Magnetization curves of an Ising model on the stacked honeycomb lattice, with J₁, J₂, J₃ and J₃′

The infinite stacked honeycomb lattice consists of the integer points (x, y, z) with x − y not divisible by 3, with metric R² = x² + xy + y² + 2z². Each site has a spin σ = ±1, and H = Σ J σᵢσⱼ, counting each pair once, with couplings labelled by symmetry class.

class | R² | example | pairs per site
1 | 1 | (1,0,0) to (0,1,0) | 3/2
2 | 2 | (1,0,0) to (1,0,1) | 1
3 | 3 | (0,1,0) to (1,0,1), Δz = ±1 | 3
3′ | 3 | (2,0,0) to (0,1,0), Δz = 0 | 3

Bound the least energy per site E₀ at each magnetization M from 0 to 1, for (J₁, J₂, J₃, J₃′) = (−10, 5, 3, 6), (20, 3, −6, 12) and (20, 11, 12, 3).

With spatial averages M = ⟨σ⟩ and C = ⟨σᵢσⱼ⟩, the energy per site is E = (3/2)J₁C₁ + J₂C₂ + 3J₃C₃ + 3J₃′C₃′. An inequality that holds in every state of a small cluster can be averaged over all the cluster's symmetry images. That makes it a linear constraint on these moments in any configuration, periodic or not. Below, a, b, c, … are the values on a cluster's sites, in order, and brackets give the classes of their pairs. Coexisting domains of two structures attain the chord between their points (M, E). Kanamori's method proves a chord to be E₀ by writing E minus the chord as a sum of nonnegative terms.

For (−10, 5, 3, 6), E = −15C₁ + 5C₂ + 9C₃ + 18C₃′. A search of periodic cells suggests these structures, with moments (M, C₁, C₂, C₃, C₃′):
I: σ = −1 only where x − y + 3z ≡ 1, 2 mod 6 (4-site cell); (0, 1/3, −1, −1/3, −1/3); E = −19
II: σ = −1 only where x + y + 3z ≡ 0, 1 mod 6 (12-site cell); (1/3, 5/9, −1/3, −1/3, 1/9); E = −11
III: σ = −1 only at (1,0,0), (0,1,0), with periods (1,1,1), (1,1,−1), (−3,3,1) (8-site cell); (1/2, 1/3, 0, 0, 0); E = −5
IV: σ = +1 everywhere; (1, 1, 1, 1, 1); E = 17

On the pair a (1,0,0), b (1,0,1) [in class 2], L₁ = ⟨(1−a)(1−b)⟩ = 1 − 2M + C₂ ≥ 0.
On the triangle a (1,0,0), b (2,0,0), c (0,1,0) [ab, ac in class 1; bc in 3′], ⟨(b+c−a)²⟩ = 3 − 4C₁ + 2C₃′ ≥ 1, as the sum is odd, so L₂ = 1 − 2C₁ + C₃′ ≥ 0.
On the regular tetrahedron a (1,−1,0), b (2,0,0), c (0,1,0), d (1,0,1) [ad, bd, cd in 3; ab, ac, bc in 3′], ⟨(a+b+c+d−1)²⟩ = 5 − 8M + 6C₃ + 6C₃′ ≥ 1, so L₃ = 2 − 4M + 3C₃ + 3C₃′ ≥ 0.
On the centred triangle a (1,−1,0), b (1,0,0), c (2,0,0), d (0,1,0) [ab, bc, bd in 1; ac, ad, cd in 3′], ⟨(a−b+c+d−1)²⟩ = 5 − 4M − 6C₁ + 6C₃′ ≥ 1, so L₄ = 2 − 2M − 3C₁ + 3C₃′ ≥ 0.
Chord I–II is exact, as E − (24M − 19) = 5L₁ + 6L₂ + 3L₃ + L₄ ≥ 0.
On (0,1,0), (1,0,1) [in class 3], L₅ = ⟨(1−a)(1−b)⟩ = 1 − 2M + C₃ ≥ 0.
Chord II–III is exact, as E − (36M − 23) = 5L₁ + L₃ + 5L₄ + 6L₅ ≥ 0.
On (2,0,0), (0,1,0) [in class 3′], L₆ = ⟨(1−a)(1−b)⟩ = 1 − 2M + C₃′ ≥ 0.
Chord III–IV is exact, as E − (44M − 27) = 5L₁ + 5L₄ + 9L₅ + 3L₆ ≥ 0.

So in a field, with energy E − hM, M = 0 for 0 < h < 24, M = 1/3 for 24 < h < 36, M = 1/2 for 36 < h < 44 and M = 1 for h > 44. A linear program at fixed M also bounds E₀, starting from the range that the one-site moment leaves each term alone (Fréchet's inequalities). The table gives its bound at the M of I, II and III as larger clusters are admitted, and the worst gap there, relative to the 19 by which I beats a random arrangement with the same M, which has E = 0.

M | 0 | 1/3 | 1/2 | gap
each term alone (Fréchet) | −47 | −77/3 | −15 | 147%
plus L on ≤ 3 sites | −32 | −47/3 | −15/2 | 68%
plus L on ≤ 4 sites | −19 | −11 | −5 | 0

For (20, 3, −6, 12), E = 30C₁ + 3C₂ − 18C₃ + 36C₃′. The candidates are:
V: σ = −1 only where x + y + z ≡ 0 mod 2 (4-site cell); (0, −1/3, −1, 1/3, −1/3); E = −31
VI: σ = −1 only at (2,0,0), (0,1,0), (1,0,1), (0,2,1), with periods (0,0,2), (3,−3,0), (0,3,1) (12-site cell); (1/3, −1/3, −1/3, 5/9, 1/9); E = −17
VII: σ = −1 only at (0,1,0), (1,0,1), with periods (1,1,1), (1,1,−1), (−3,3,1) (8-site cell); (1/2, 0, 0, 1/3, 0); E = −6
IV: M = 1, E = 51

On the sites of L₄, ⟨(a+b+c+d−1)²⟩ = 5 − 8M + 6C₁ + 6C₃′ ≥ 1, so L₇ = 2 − 4M + 3C₁ + 3C₃′ ≥ 0.
On the sites of L₃, ⟨(a+b+c−d−1)²⟩ = 5 − 4M − 6C₃ + 6C₃′ ≥ 1, so L₈ = 2 − 2M − 3C₃ + 3C₃′ ≥ 0.
On a (1,−1,0), b (1,0,0), c (2,0,0), d (0,1,0), e (1,0,1) [ab, bc, bd in 1; be in 2; ae, ce, de in 3; ac, ad, cd in 3′], ⟨(a+b+c+d−e)²⟩ = 5 + 6C₁ − 2C₂ − 6C₃ + 6C₃′ ≥ 1, so L₉ = 2 + 3C₁ − C₂ − 3C₃ + 3C₃′ ≥ 0.
Chord V–VI is exact, as E − (42M − 31) = 7L₁ + 6L₇ + 2L₈ + 4L₉ ≥ 0.
On (1,0,0), (0,1,0) [in class 1], L₁₀ = ⟨(1−a)(1−b)⟩ = 1 − 2M + C₁ ≥ 0.
Chord VI–VII is exact, as E − (66M − 39) = 3L₁ + 6L₇ + 6L₈ + 12L₁₀ ≥ 0.
Chord VII–IV is exact, as E − (114M − 63) = 3L₁ + 18L₆ + 6L₈ + 30L₁₀ ≥ 0.
So M = 0 for 0 < h < 42, M = 1/3 for 42 < h < 66, M = 1/2 for 66 < h < 114 and M = 1 for h > 114. At M = 0 the linear program's bound, with Fréchet's inequalities always kept, drops from −31 to −39 without L₇, −33 without L₈ and −39 without L₉. No other single L matters there.

For (20, 11, 12, 3), E = 30C₁ + 11C₂ + 36C₃ + 9C₃′. The candidates are:
VIII: σ = −1 only where x − y ≡ 1 mod 3 (2-site cell); (0, −1, 1, −1, 1); E = −46
IX: σ = −1 only at (0,1,0), (0,1,1), with periods (2,−1,−1), (1,1,1), (1,−2,1) (6-site cell); (1/3, −1/3, 1/3, −1/3, 1/3); E = −46/3
X: σ = −1 only where x − y + 3z ≡ 2 mod 6 (4-site cell); (1/2, 0, 0, 0, 1/3); E = 3
XI: σ = −1 only at (0,1,0), with periods (2,−1,−1), (1,1,1), (1,−2,1) (6-site cell); (2/3, 1/3, 1/3, 1/3, 1/3); E = 86/3
IV: M = 1, E = 86

On the rectangle a (1,0,0), b (0,1,0), c (1,0,1), d (0,1,1) [ab, cd in 1; ac, bd in 2; ad, bc in 3], ⟨(a+b+c+d−1)²⟩ = 5 − 8M + 4C₁ + 4C₂ + 4C₃ ≥ 1, so L₁₁ = 1 − 2M + C₁ + C₂ + C₃ ≥ 0.
On the tetrahedron a (1,0,0), b (2,0,0), c (0,1,0), d (1,0,1) [ab, ac in 1; ad in 2; bd, cd in 3; bc in 3′], ⟨(a+b+c+d−1)²⟩ = 5 − 8M + 4C₁ + 2C₂ + 4C₃ + 2C₃′ ≥ 1, so L₁₂ = 2 − 4M + 2C₁ + C₂ + 2C₃ + C₃′ ≥ 0.
Chord VIII–IX is exact, as E − (92M − 46) = 16L₅ + 10L₁₀ + 2L₁₁ + 9L₁₂ ≥ 0.
On the sites of L₉, ⟨(a+b+c+d+e−2)²⟩ = 9 − 20M + 6C₁ + 2C₂ + 6C₃ + 6C₃′ ≥ 1, so L₁₃ = 4 − 10M + 3C₁ + C₂ + 3C₃ + 3C₃′ ≥ 0.
Chord IX–X is exact, as E − (110M − 52) = 19L₅ + 13L₁₀ + 8L₁₁ + 3L₁₃ ≥ 0.
On a (1,0,0), b (2,0,0), c (0,1,0), d (2,1,0), e (0,2,0), f (1,0,1), g (2,0,1), k (0,1,1), l (0,2,1), add these lines, whose means follow the arrows:
  −5(a + b + e + g + l) − 7(c + f + k) → −46M
  2(fk + kl) + ab + ac + bd + ce + fg → 9C₁
  2ck + af + bg + el → 5C₂
  2(cf + cl) + ag + ak + bf + dg + ek → 9C₃
  2fl + ad + ae + bc + gk → 6C₃′
  be − cd → 0, in a further class 4, with R² = 4
  bk + cg + ef − df − 2dl → 0, in a further class 5, with R² = 5
  eg − dk → 0, in a further class 6, with R² = 6
Over 2⁹ states the least sum is −21, so L₁₄ = 21 − 46M + 9C₁ + 5C₂ + 9C₃ + 6C₃′ ≥ 0.
Chord X–XI is exact, as E − (154M − 74) = (7/2)L₁ + (45/2)L₅ + (33/2)L₁₀ + (3/2)L₁₄ ≥ 0.
Chord XI–IV is exact, as E − (172M − 86) = 11L₁ + 36L₅ + 9L₆ + 30L₁₀ ≥ 0.
So M = 0 for 0 < h < 92, M = 1/3 for 92 < h < 110, M = 1/2 for 110 < h < 154, M = 2/3 for 154 < h < 172 and M = 1 for h > 172. At M = 0 the linear program's bound drops from −46 to −52 without L₁₂. No other single L matters there.

The searches whose results were kept took 0.2 s, with candidate clusters and inequalities already listed.